The spin of five strongly repelling electrons on a seven-site cluster with 12 bonds

The seven sites have one orbital each, and the 12 bonds are 1–2–3–4–5, 6–7, 1–4, 1–5, 1–6, 1–7, 2–4, 2–5 and 3–5. The Hamiltonian is H = −Σ tᵢⱼhᵢⱼ + U Σ nᵢ↑nᵢ↓, where hᵢⱼ = Σσ (c†ᵢσ cⱼσ + h.c.) hops along a bond. The hopping tᵢⱼ is 2 on 1–6 and 1–7, and 1 on the other bonds.

This finite Hubbard model holds five electrons, and E(S) is its lowest energy with total spin S. Which spin does the ground state have at large U, and from which U on can that be proved?

Each U that suffices for the proof is rounded up, as are bounds marked ≤. Ratios come from the printed numbers.

The one-electron levels are −4.298876, −2.380895, 0.819923, 1 (three times) and 2.859848. The fully polarized state fills the lowest five, for an energy of −3.8598 at any U. Let T be the hopping, P project on states with no doubly occupied site, and Q = 1 − P. At U = ∞ only PTP is left.

S | multiplets in P | in Q | lowest of T | lowest of PTP
1/2 | 105 | 385 | −12.5396 | −5.8895
3/2 | 84 | 140 | −9.1587 | −5.2747
5/2 | 21 | 0 | −3.8598 | −3.8598

The doublet wins at U = ∞, and since that state feels no repulsion, its energy E* ≈ −5.8895 is an upper bound at every U. For another spin, let γ be the height of PTP above E*, and κ the depth of T below E*, so that Q(H − E*)Q ≥ U − κ. With B = QTP, the Schur complement shows that this spin lies above E* once U > κ + ‖B(PTP − E*)⁻¹B†‖, and more crudely once U > κ + ‖B‖²/γ. For S = 3/2 the crude value is about 3.2692 + 30.01/0.6148. Keeping all of QHQ gives the exact U at which the spin passes E*. Each value is rounded up and verified (0.04 s in all), and covers every larger U. S = 5/2 has no states in Q, and stays above E*.

S | κ | γ | ‖B‖² | U that suffices: crude | with the resolvent | with all of QHQ
3/2 | 3.2692 | 0.6148 | 30.01 | 52.1 | 32.6 | 26

So the ground state is a doublet for every U ≥ 26. The crude test asks for 2.0 times that, and the resolvent for 1.25 times. The doublet's own energy is lower at finite U, and an upper bound found at one U holds for all smaller U. Using it in place of E* extends the proof a step at a time.

from U | E(1/2) ≤ | first other spin to reach it | proved down to U
26 | −7.0655 | 3/2 | 6.72
6.72 | −9.1352 | 3/2 | 0.05
0.05 | −12.4971 | none | 0

Together these prove S = 1/2 for all U ≥ 0. Uncertified values of E(S) − E*, for the spins that depend on U, are:

U | S = 1/2 | S = 3/2
1 | −5.864 | −2.788
2 | −5.201 | −2.379
5 | −3.788 | −1.504
10 | −2.526 | −0.750
20 | −1.477 | −0.160
50 | −0.645 | 0.282
100 | −0.331 | 0.445

Other electron numbers N < 7 go the same way.

N | E* | other S | κ | γ | ‖B‖² | U with the resolvent | with all of QHQ
2 | −7.1286 (S = 0) | 1 | −0.4488 | 0.4488 | 0.00 | 0 | 0
3 | −8.0441 (S = 1/2) | 3/2 | −2.1843 | 2.1843 | 0.00 | 0 | 0
4 | −7.7902 (S = 0) | 1 | 2.3685 | 0.8392 | 30.63 | 22.6 | 15
4 | the same | 2 | −2.9304 | 2.9304 | 0.00 | 0 | 0
6 | −3.7945 (S = 1) | 0 | 7.9252 | 0.0280 | 41.06 | 1261 | 1251
6 | the same | 2 | 4.3642 | 0.1488 | 29.42 | 154 | 147
6 | the same | 3 | −0.9347 | 0.9347 | 0.00 | 0 | 0